Three different atoms in a one-dimensional trap

Atoms A, B and C of masses 1, 1 and 2 move on a continuous line, each in a harmonic trap with ħ = ω = 1. Pairs repel by gδ(x − x′), with g(AB) = 0.5, g(AC) = 0.5 and g(BC) = 1. E is the lowest level of odd parity of the internal motion, without the centre of mass's ½.

Bounds are rounded outwards (lower ones down, upper ones up). Gaps come from the printed numbers.

In mass-scaled coordinates this is a plane oscillator, where a pair of reduced mass μ makes a δ line of strength γ = g√μ: 0.5√(1/2) = 0.35355 for AB, 0.5√(2/3) = 0.40825 for AC and 1√(2/3) = 0.81650 for BC. Each ordering fills a wedge of angle φ, with cos²φ = (1/2) × (2/3)/1² = 1/3 (54.736°) for BAC, cos²φ = (1/2) × (2/3)/1² = 1/3 (54.736°) for ABC and cos²φ = (2/3) × (2/3)/2² = 1/9 (70.529°) for ACB. Free levels are 2, 2, 4, 4, 4, 4, 6, 6, …, and hard cores on all three pairs give 1 + 180°/70.529° in ACB, so 2 ≤ E ≤ 3.553.

In the free states with (1, 0) and (0, 1) quanta along and across AB, √π V = 0.35355 × [[1, 0], [0, 0]] + 0.40825 × [[1/3, 0.4714], [0.4714, 2/3]] + 0.81650 × [[1/3, −0.4714], [−0.4714, 2/3]] ≈ [[0.762, −0.192], [−0.192, 0.817]], with eigenvalues 0.596 and 0.983, so first order estimates 2 + 0.596/√π = 2.336.

Weinstein weakens each line by letting it act on only n Hermite modes. With G their free resolvent, each negative eigenvalue of 1/γ + G(ε) is a level lifted above ε. Take ε = 2.29 and the mode x exp(−x²/2), which leaves 0.79 for the motion across. On one line G = Γ(−0.145)/2Γ(0.355) = −1.5225. Between lines whose directions differ by θ, √π G = Σⱼ C(2j, j) 4⁻ʲ cos²ʲ⁻¹θ (cos²θ − 2j sin²θ)/(2j + 2 − ε):
AB and AC, θ = 54.736°: √(1/3) × [−1/0.29 − (1/2)/1.71 − (7/24)/3.71 − (55/432)/5.71 − (175/3456)/7.71 + …], so the whole series gives G = −1.2544
AB and BC, θ = 54.736°: √(1/3) × [−1/0.29 − (1/2)/1.71 − (7/24)/3.71 − (55/432)/5.71 − (175/3456)/7.71 + …], so G = −1.2544
AC and BC, θ = 180° − 70.529°: −√(1/9) × [−1/0.29 − (5/6)/1.71 − (31/216)/3.71 − (235/11664)/5.71 − 0.00263/7.71 + …], so G = 0.7482.
On AB, AC and BC, 1/γ + G = [[2.8284 − 1.5225, −1.2544, −1.2544], [−1.2544, 2.4495 − 1.5225, 0.7482], [−1.2544, 0.7482, 1.2247 − 1.5225]], with eigenvalues −0.987, −0.092 and 3.01. Of two free levels under 2.29, none can stay, so E ≥ 2.29. At 2.34, [[1.598, −1.093, −1.093], [−1.093, 1.219, 0.656], [−1.093, 0.656, −0.005]] lifts one of two, too few.

Rayleigh–Ritz with polynomials in each wedge's polar coordinates gives upper bounds. Gaps are relative to the shift from 2, about 0.300.
n | trial functions | lower | upper | gap | time
1 | 6 | 2.299 | 2.316 | 5.7% | 0.099 s
2 | 18 | 2.29978 | 2.30007 | 0.097% | 0.12 s
4 | 60 | 2.2998359 | 2.2998447 | 0.0029% | 0.16 s
8 | 126 | 2.2998428 | 2.2998443 | 0.00050% | 0.22 s
16 | 270 | 2.29984398 | 2.29984421 | 7.7×10⁻⁵% | 0.45 s
So 2.29984398 ≤ E ≤ 2.29984421. Eight modes give 2.152 without AB (whose trial ⟨V⟩ is 0.085), 2.090 without AC (whose trial ⟨V⟩ is 0.175) and 2.075 without BC (whose trial ⟨V⟩ is 0.007).

The same methods enclose the other low levels of this symmetry.
level | free | bounds (lower at n = 8) | all cores hard
second | 2 | [2.446021, 2.446026] | 1 + 180°/54.736° ≈ 4.289 in BAC
third | 4 | [4.025575, 4.025576] | 1 + 180°/54.736° ≈ 4.289 in ABC
fourth | 4 | [4.263496, 4.263501] | 3 + 180°/70.529° ≈ 5.552 in ACB
fifth | 4 | [4.383922, 4.383933] | 1 + 360°/70.529° ≈ 6.104 in ACB
sixth | 4 | [4.469991, 4.469993] | 3 + 180°/54.736° ≈ 6.289 in BAC

Scaling all couplings:
g(AB), g(AC), g(BC) | lower at n = 16 | upper
0.05, 0.05, 0.1 | 2.0331800 | 2.0331801
0.25, 0.25, 0.5 | 2.1585919 | 2.1585920
1, 1, 2 | 2.5362345 | 2.5362358
5, 5, 10 | 3.2458676 | 3.2458762